The best shape of cluster for the Hubbard model on a chain with hexagons and four sites per cell at n = 1

Spin-½ electrons move on an infinite one-dimensional lattice with sites A, B, C and D in each cell. Each cell's bonds, with the far end's cell offset in brackets, are of three types:
  α: A–D, B–C
  β: C–D, A–B(1)
  γ: B–C(1), D–A(1)
Each site has three bonds.

  H = −Σ_bonds t T_ij + Σ_sites (U/2) q_i²,

with T_ij = Σ_σ (c†_iσ c_jσ + h.c.) and q_i = n_i − 1. Here t = 1 and U = 12. There is n = 1 electron per site, and e is the ground-state energy per site.

Which of these clusters of six sites gives the highest lower bound on e? Sites are named by position, so B1 is site B of cell 1.
  (a) A0 D0 A1 B2 C3 D3
  (b) A0 D0 A1 B2 B3 C3
  (c) A0 C0 D0 A1 B1 B2
  (d) B0 A1 B1 C1 D1 A2
  (e) A0 B0 D0 B1 C1 C2
  (f) A0 B0 D0 B1 C1 D1
  (g) A0 B0 D0 A1 B1 C1
  (h) A0 D0 A1 B1 B2 C2
  (i) A0 B0 C0 D0 B1 C1

Bounds are rounded outwards (lower ones down, upper ones up), and a tiny safety margin can shift even round values. Gaps come from the printed numbers.

Averaging a ground state over the lattice's symmetries keeps its energy and gives equivalent terms equal means. All sites are equivalent. So if a cluster operator h has the same total coefficient, for each type of term, as one cell of H, then 4e = ⟨h⟩, which is at least the lowest level λ of h over all sectors of particle number and Sᶻ. Particle–hole symmetry makes a chemical potential unnecessary. A cluster's means refer to the lowest state of h, or to a mixture if there are several. A cell has two α bonds, two β bonds and two γ bonds, so with the sites numbered as listed, equal weights are:
cluster | bonds | shape | weight of a bond (α, β, γ) | of a site
(a) | α 12, β 34 56, γ 23 45 | path | 2, 1, 1 | 2/3
(b) | α 12 56, β 34, γ 23 46 | path | 1, 2, 1 | 2/3
(c) | α 13, β 15 23 46, γ 34 | tree | 2, 2/3, 2 | 2/3
(d) | α 25 34, β 45, γ 14 56 | tree | 1, 2, 1 | 2/3
(e) | α 13 45, β 14, γ 25 46 | tree | 1, 2, 1 | 2/3
(f) | α 13 45, β 14 56, γ 25 | tree | 1, 1, 2 | 2/3
(g) | α 13 56, β 15, γ 26 34 | path | 1, 2, 1 | 2/3
(h) | α 12 56, β 14 35, γ 23 46 | 6-ring | 1, 1, 1 | 2/3
(i) | α 14 23 56, β 15 34, γ 26 | 6-ring | 2/3, 1, 2 | 2/3

Upper bounds come from trial states. Uncorrelated sites, filled at random so as to minimize just the on-site terms, have energy 0. A Hartree–Fock state (local spins up to 0.48, hardly any net spin) gives e ≤ −0.2466. Matrix-product states of bond dimension 16, 40 and 100 give e ≤ −0.2722, −0.2943 and −0.3010. A gap is the distance from a lower bound to −0.3010, relative to the energy 0.3010 gained over the uncorrelated sites.

N lists the particle numbers in one optimal mixture, with uncertified probabilities.
cluster | equal weights | optimized weights | gap | N | seconds
(a) | −0.7286 | −0.6607 | 120% | 5 (0.006), 6 (0.988), 7 (0.006) | 0.3
(b) | −0.7203 | −0.6576 | 118% | 6 | 0.2
(c) | −0.7025 | −0.3915 | 30% | 5 (0.033), 6 (0.934), 7 (0.033) | 0.6
(d) | −0.6031 | −0.3705 | 23% | 6 | 0.2
(e) | −0.6576 | −0.3922 | 30% | 5 (0.037), 6 (0.926), 7 (0.037) | 0.5
(f) | −0.6653 | −0.4017 | 33% | 5 (0.016), 6 (0.968), 7 (0.016) | 0.6
(g) | −0.7203 | −0.6576 | 118% | 6 | 0.2
(h) | −0.5121 | −0.5121 | 70% | 6 | 0.1
(i) | −0.6974 | −0.6529 | 117% | 6 | 0.2

Cluster (d) is best after optimization, while with equal weights (h) is best. More bonds do not settle it: (h) has 6, against 5 in (d). Reweighting helps (c) most, by 0.3110.

The weights of (a) round to
  h = −2 T_12 − 1.97 T_34 − 0.03 T_56 − 1.49 T_23 − 0.51 T_45 + 0.28 q_1² + 11.62 q_2² + 7.06 q_3² + 4.86 q_4² + 0.19 q_5² − 0.01 q_6².
With 0, 1, 2, … electrons the lowest levels are about 24.00, 11.59, 3.35, −1.30, −2.44, −2.639, −2.642, −2.639, −2.44, −1.30, 3.35, 11.59, 24.00. The proved minimum gives e ≥ −2.6425/4 ≥ −0.6607.

The weights of (c) round to
  h = −2 T_13 − 0.2 T_15 − 1.6 T_23 − 0.2 T_46 − 2 T_34 + 2.44 q_1² + 0.5 q_2² + 18.66 q_3² + 2.44 q_4² − 0.02 q_5² − 0.02 q_6².
The levels are about 24.00, 4.73, 1.13, −0.97, −1.542, −1.561, −1.566, −1.561, −1.542, −0.97, 1.13, 4.73, 24.00. The proved minimum gives e ≥ −1.5661/4 ≥ −0.3916. A separate certificate, not shown, has less rounded coefficients, and its own minimum over all particle numbers gives −0.3915.

For (d), h is the sum over rows of the coefficient times the average of the operators.
operators | equal share | mean at equal shares (uncertified) | optimized coefficient, rounded
q_i², total 24:
  q_1², q_6² | 1/3 | 0.03 | 0.87
  q_2², q_3² | 1/3 | 0.03 | 0.88
  q_4², q_5² | 1/3 | 0.17 | 22.25
The terms that leave no choice add −2(T_25 + T_34)/2 − 2 T_45 − 2(T_14 + T_56)/2.
The levels are about 24.00, 10.72, 0.68, −0.05, −0.80, −1.12, −1.482, −1.12, −0.80, −0.05, 0.68, 10.72, 24.00. The proved minimum gives e ≥ −1.4819/4 ≥ −0.3705. Equal weights let ⟨q_4²⟩ exceed ⟨q_2²⟩ by 0.14, and the optimum brings both to about 0.06.

The gap 0.0695 of (d) splits among the terms of H by the difference of their uncertified means:
term | coefficient per site | mean in the bound | in the best trial state | part of the gap
T_ij on α bonds | −0.5 | 0.53228 | 0.41867 | 0.0568
T_ij on β bonds | −0.5 | 0.45520 | 0.39235 | 0.0314
T_ij on γ bonds | −0.5 | 0.53229 | 0.36776 | 0.0823
q_i² | 6 | 0.06490 | 0.04806 | −0.1010

Two shapes can share H, each adding its own λ. Pairing (d) with (a), (b), (c), (e), (f), (g), (h) or (i) gains nothing at this precision.

Result: −0.3705 ≤ e ≤ −0.3010, a gap of 23%. The lower bound comes from cluster (d), as worked above. The best mean-field energy found, −0.2466, is too high by 0.0544 to 0.1239.

With U set to zero, the optimized bounds become (a) −2.1701, (b) −2.1701, (c) −1.7321, (d) −1.7321, (e) −1.7321, (f) −1.7321, (g) −2.1701, (h) −2.0001 and (i) −2.1548, so now (c), (d), (e) and (f) tie for best.